The C4–C5 π bond order in 2-pyrone from energy bounds alone

2-Pyrone, C₅H₄O₂, is the planar ring O–C(O)–CH–CH–CH–CH, numbered 1 to 6 in that order, with O7 on C2. The ring atoms lie on a circle in the yz plane, with z pointing from its centre to O1 and numbers increasing from +z towards +y, and outside bonds are radial. It has O1–C2 = 1.39, C2–C3 = 1.47, C3–C4 = 1.36, C4–C5 = 1.44, C5–C6 = 1.36, C6–O1 = 1.33, C2–O7 = 1.20 and C–H = 1.09 Å. Ĥ is the Coulomb Hamiltonian of 8 π electrons (42 more are frozen) in 7 orbitals: π₁² π₂² π₃² π₄² of Hartree–Fock (RHF) in cc-pVDZ, and the 3 virtual π combinations closest to the STO-3G space. Its rounded integrals define a finite-basis problem, not the continuum one. Energies are in mEh, with totals counted from E(RHF) = −341.398 Eh. The Fock levels are π₁ −665 (57% on O1), π₂ −517 (50% on O7), π₃ −456 (35% on C4), π₄ −330 (28% on C3), π₅ 162 (30% on C4), π₆ 251 (32% on C2) and π₇ 402. Percentages are uncertified weights of orbitals on atoms and, below, of vectors in excitations i → a of the RHF determinant (only the largest are listed).

ψ is the lowest of 490 ¹A′ states (in Cs), and A is the C4–C5 π bond order, ½(u†v + v†u) summed over spin, for their atomic p_x orbitals u and v. Operators are projected on these states. Atomic orbitals are the valence STO-3G functions, projected on the active orbitals and Löwdin-orthogonalized. Enclose ⟨A⟩ in ψ from the concavity of the lowest energy of Ĥ + λA, using a sharp floor under the second level and these trial states, found anew at each λ in fixed orbitals: configuration interaction truncated by excitation rank. Bounds are rounded outwards. Widths are taken from the printed bounds; other table entries, intermediate steps and diagnostics use unrounded values.

As exceptions, the worked example's bounds on ⟨A⟩, its δ, each λ* and ratios quoted in the text come from the printed numbers. The Ritz bound U is rounded up, and Temple's L down.

Shell by shell, RHF gives 2×0.0180 (π₁) − 2×0.0063 (π₂) + 2×0.3128 (π₃) − 2×0.1279 (π₄) ≈ 0.393. A's spectrum lies between A₋ = −1 and A₊ = 1. With ψ as a trial state, the lowest ¹A′ level of Ĥ + λ(A − 0.39) obeys E₀(λ) ≤ E₀(0) + λ(⟨A⟩ − 0.39). So ⟨A⟩ is enclosed by a Ritz bound U ≥ E₀(0) and Temple's L = E − σ²/(β − E) ≤ E₀(±λ), where E and σ are a trial state's mean energy and spread. β is the second level (at λ = 0, 75% π₄ → π₅) rounded down, and is proved by an untimed Cholesky factorization after lifting the lowest state. λ is in mEh.

CISDT (255 functions) has U = −68.0. At λ = 200, L = −98.25 − 80.618²/(216 + 98.25) ≈ −119.0, so ⟨A⟩ ≥ 0.39 + (−119.0 + 68.0)/200 ≈ 0.13. At λ = −200, L = −86.75 − 73.283²/(147 + 86.75) ≈ −109.8, so ⟨A⟩ ≤ 0.39 + (−68.0 + 109.8)/200 ≈ 0.60.
λ | E | σ | β | L | ⟨A⟩
−1000 | −417.7 | 126 | −269 | −524.7 | ≤ 0.85
−500 | −181.5 | 88.2 | 3 | −223.7 | ≤ 0.71
−200 | −86.7 | 73.3 | 147 | −109.8 | ≤ 0.60
−100 | −71.7 | 72.8 | 187 | −92.2 | ≤ 0.64
−50 | −68.3 | 73.4 | 204 | −88.2 | ≤ 0.80
0 | −68.1 | 74.5 | 216 | −87.7 | –
50 | −70.9 | 75.9 | 223 | −90.6 | ≥ −0.07
100 | −76.9 | 77.4 | 226 | −96.8 | ≥ 0.10
200 | −98.3 | 80.6 | 216 | −119.0 | ≥ 0.13
500 | −232.0 | 99.7 | −9 | −276.7 | ≥ −0.03
1000 | −676.2 | 199 | −584 | −1104.2 | ≥ −0.65

Summed over excited states, the uncertified curvature −E₀″(0) is χ = 2×0.206²/288 (75% π₄ → π₅) + 2×0.325²/318 (24% π₄ → π₆) + 2×0.163²/604 (22% π₄² → π₅ π₆) + 2×0.108²/706 (20% π₃² → π₅²) + … ≈ 0.00127. If the uncertainty δ = U − L(0) = 19.7 and χ stayed constant, ±λ would give a width of 2δ/λ + χλ, which is least, 0.45, at λ* = √(39.4/0.00127) ≈ 180. Of the actual 0.47, rounding aside, about 53% comes from curvature, 39% from the errors of L and the rest from the error of U.

For each trial space, trying round λ in a range set by λ*, the excitation gap and A's spread, and with the width in units of 0.0315, the distance from RHF's 0.3931 to the uncertified true 0.3616:
trial | dimension | ms each | δ | λ* | best λ tried | lower | upper | width
RHF | 1 | <0.1 | 280 | 660 | ±200 | A₋ | A₊ | 63
CISD | 91 | 0.6 | 22 | 190 | ±200 | 0.09 | 0.65 | 18
CISDT | 255 | 3 | 20 | 180 | ±200 | 0.13 | 0.60 | 15
CISDTQ | 420 | 8 | 0.52 | 29 | ±20 | 0.322 | 0.400 | 2.5
CISDTQ5 | 480 | 11 | 0.37 | 24 | ±20 | 0.330 | 0.393 | 2.0

From CISDT to CISDTQ5, δ shrinks 54-fold and the width 7.5-fold. Of the uncertified shift, −0.0315, changes of occupation (chiefly π₂ −0.041, π₃ −0.050, π₄ −0.080, π₅ +0.084 and π₆ +0.060) supply −0.0109. The other −0.0206 is off-diagonal, A_pq times the density matrix, with its largest terms from π₄–π₅ (2×0.112×(−0.0671) ≈ −0.015), π₃–π₆ (2×0.0987×(−0.0313) ≈ −0.0062) and π₄–π₆ (2×0.112×(−0.0181) ≈ −0.0041).